An octomino in the magnetic field B = 2

■ ■ ■
■ ■ ·
■ ■ ■

These unit squares have the origin at the picture's lower left corner. Bound the lowest eigenvalue λ₁ of the continuum (−i∇ − A)², with curl A = B and hard walls.

Bounds, including that on |A|, are rounded outwards (lower ones down, upper ones up). Percentages come from the printed bounds.

The flux is 2×8/2π = 2.55 quanta. Take A = B(−0.6y + 0.9, 0.4x − 0.6).

hull corner | A/B | squared
(0, 0) | (0.9, −0.6) | 1.17
(3, 0) | (0.9, 0.6) | 1.17
(3, 3) | (−0.9, 0.6) | 1.17
(0, 3) | (−0.9, −0.6) | 1.17

So |A| ≤ 1.09B, and by the triangle inequality no √λₙ moves faster than 1.09 per unit of B. If the bound so carried for level n exceeds Ritz value n − 1, Lehmann–Goerisch restores tight lower bounds below n. Each step thus spends at least one level. At B = 0, where Lehmann–Goerisch starts the chain from Liu's bound on a higher level, 3.4085 ≤ λ₁ ≤ 3.4087. Each row carries one bound to the next field, checks it against the Ritz value below it, and encloses λ₁ there.

at the old B | new B | carried bound | Ritz | λ₁
λ₁₆ ≥ 35.54 | 0.14 | (√35.54 − 0.1526)² ≥ 33.74 | λ₁₅ ≤ 33.39 | 3.410 to 3.411
λ₁₅ ≥ 33.10 | 0.36 | (√33.10 − 0.2398)² ≥ 30.39 | λ₁₄ ≤ 29.89 | 3.420 to 3.421
λ₁₄ ≥ 29.60 | 0.44 | (√29.60 − 0.0872)² ≥ 28.65 | λ₁₃ ≤ 28.37 | 3.426 to 3.427
λ₁₃ ≥ 28.22 | 0.58 | (√28.22 − 0.1526)² ≥ 26.62 | λ₁₂ ≤ 26.31 | 3.439 to 3.440
λ₁₂ ≥ 26.11 | 0.74 | (√26.11 − 0.1744)² ≥ 24.35 | λ₁₁ ≤ 24.21 | 3.458 to 3.460
λ₁₁ ≥ 23.97 | 0.84 | (√23.97 − 0.109)² ≥ 22.91 | λ₁₀ ≤ 22.70 | 3.473 to 3.474
λ₁₀ ≥ 22.49 | 0.96 | (√22.49 − 0.1308)² ≥ 21.26 | λ₉ ≤ 21.03 | 3.493 to 3.494
λ₉ ≥ 20.98 | 1.24 | (√20.98 − 0.3052)² ≥ 18.27 | λ₈ ≤ 18.15 | 3.549 to 3.550
λ₈ ≥ 18.09 | 1.38 | (√18.09 − 0.1526)² ≥ 16.81 | λ₇ ≤ 16.60 | 3.583 to 3.584
λ₇ ≥ 16.57 | 1.6 | (√16.57 − 0.2398)² ≥ 14.67 | λ₆ ≤ 14.47 | 3.642 to 3.643
λ₆ ≥ 14.43 | 1.78 | (√14.43 − 0.1962)² ≥ 12.97 | λ₅ ≤ 12.79 | 3.697 to 3.698
λ₅ ≥ 12.76 | 1.98 | (√12.76 − 0.218)² ≥ 11.25 | λ₄ ≤ 11.05 | 3.765 to 3.766
λ₄ ≥ 10.99 | 2 | (√10.99 − 0.0218)² ≥ 10.84 | λ₃ ≤ 9.599 | 3.77213 to 3.77240

After 13 steps with 946 quintic functions (3.0 s), 3.77213 ≤ λ₁ ≤ 3.77240, a width of 0.074% of the magnetic shift, which is about 3.77240 − 3.4085 = 0.3639. Also 6.218 ≤ λ₂ ≤ 6.220 and 9.590 ≤ λ₃ ≤ 9.599. The Landau bound λ₁ ≥ B reaches 53% of λ₁, and the diamagnetic bound, which is the field-free 3.4085, reaches 90%. Uncertified, the field-free state has the position covariance C ≈ [0.147, 0; 0, 0.317], so its shift B² det C/tr C ≈ 0.402 in the best linear gauge is 1.10 times the true one.